Gap of an XYZ ferromagnet at its factorizing field on the rectangular lattice

Spins ½ sit on the rectangular lattice (each site has 2 horizontal bonds and 2 vertical bonds). H sums a term h over the bonds: P + (3/2)Q on horizontal bonds and P + Q on vertical bonds, where P projects on 2|↑↑⟩ − 3|↓↓⟩ and Q on the singlet. Bound the least nonzero level Δ in the limit of large tori.

All bounds are rounded outwards (lower ones down, upper ones up). The percentage width comes from the printed bounds.

In Pauli matrices, h = 5/8 − (63/104)XX′ − (15/104)YY′ − (1/8)ZZ′ − (5/52)(Z + Z′) on horizontal bonds and h = 1/2 − (25/52)XX′ − (1/52)YY′ − (5/52)(Z + Z′) on vertical bonds. The two uniform products of |↑⟩ ± (√6/3)|↓⟩ have zero energy, and overlap by 1/5 per site.

Upper bounds. Call one ground state's spin 0 and the orthogonal spin 1. Then h on horizontal bonds gives 01 the energy 63/52 and 11 the energy 1/13, with amplitude −15/52 for 01 ↔ 10 and −√6/13 for 01 ↔ 11; h on vertical bonds gives 01 the energy 25/26 and 11 the energy 1/13, with amplitude −1/26 for 01 ↔ 10 and −√6/13 for 01 ↔ 11. Waves of a few flips become orthogonal to both ground states on large tori. One flip spread evenly over all sites costs 2 × 12/13 + 2 × 12/13 = 48/13. The normalized uniform waves of one flip, two on horizontal bonds and two on vertical bonds have the matrix [[48/13,−2√6/13,−2√6/13], [−2√6/13,165/26,0], [−2√6/13,0,89/13]], whose lowest level gives Δ ≤ 3.60. Bloch waves of all configurations within 1, 2 moves of one flip (3, 13 per cell, 0.04 s) give 3.60, 3.59, and 96.2% of the best one's weight is on single flips. Allowing up to 5 moves gains nothing in the first 3 digits.

Lower bounds come from H² ≥ γH. In H², products of disjoint bonds are ≥ 0, and adjacent ones obey {h,h′} ≥ −c(h + h′), with c set by the worse parity sector of three spins:
horizontal then horizontal, on ↓↑↑, ↑↓↑, ↑↑↓, ↓↓↓: h + h′ = [[55,−39,0,−24], [−39,78,−39,0], [0,−39,55,−24], [−24,0,−24,72]]/52, {h,h′} = [[1248,−2145,2097,−1800], [−2145,3042,−2145,1872], [2097,−2145,1248,−1800], [−1800,1872,−1800,2592]]/2704, c = 0.2969 ≤ 0.297
horizontal then vertical, on ↓↑↑, ↑↓↑, ↑↑↓, ↓↓↓: h + h′ = [[55,−39,0,−24], [−39,65,−26,0], [0,−26,42,−24], [−24,0,−24,72]]/52, {h,h′} = [[624,−819,795,−900], [−819,1014,−715,780], [795,−715,416,−744], [−900,780,−744,1296]]/1352, c = 0.2283 ≤ 0.229
vertical then vertical, on ↑↑↑, ↓↓↑, ↓↑↓, ↑↓↓: h + h′ = [[16,−12,0,−12], [−12,31,−13,0], [0,−13,26,−13], [−12,0,−13,31]]/26, {h,h′} = [[128,−252,312,−252], [−252,468,−403,313], [312,−403,338,−403], [−252,313,−403,468]]/676, c = 5/26
Also h ≤ h² ≤ (3/2)h on horizontal bonds and h² = h on vertical bonds. So the weakest bonds, the horizontal ones, are left with γ = 1 − 4 × 0.229 − 2 × 0.297 ≈ −0.51, which proves nothing.

Knabe's argument squares the star of bonds at each site, which counts each adjacent pair once and each h² twice. The star of 4 has gap ≥ 0.932. Then the weakest bonds, the horizontal ones, are left with γ = 0.932 + 0.932 − 3/2, and Δ ≥ 0.364.
The squares of bonds have gap ≥ 1.494 (a root of 338x⁴ − 3718x³ + 14434x² − 23611x + 13772). Square each instead, correct the count of h², and pay c for the adjacent pairs left over. Then the weakest bonds, the horizontal ones, are left with γ = 2 × 1.494 − 3/2 − 2 × 0.297, and Δ ≥ 0.894.

A semidefinite program instead splits H² − γH, sharing out its nearby products and each P and Q among clusters so that every cluster's operator is ≥ 0:
clusters added | shapes so far | unknown weights | Δ ≥ | seconds
three connected sites | 3 | 8 | fails (≈ −0.23) | 0.02
a site with its neighbours and all their mutual bonds | 4 | 15 | 0.858 | 0.05
loops of 4 sites | 5 | 22 | 1.85 | 0.06
all connected sets of 4 | 13 | 76 | 1.89 | 0.2
all connected sets of 5 | 33 | 324 | 2.37 | 0.6
two loops with a common bond, up to 7 sites | 35 | 352 | 3.03 | 0.7
Without the products of disjoint bonds, the last row would give 0.858.

So 3.03 ≤ Δ ≤ 3.59, a width of 16% of the upper bound.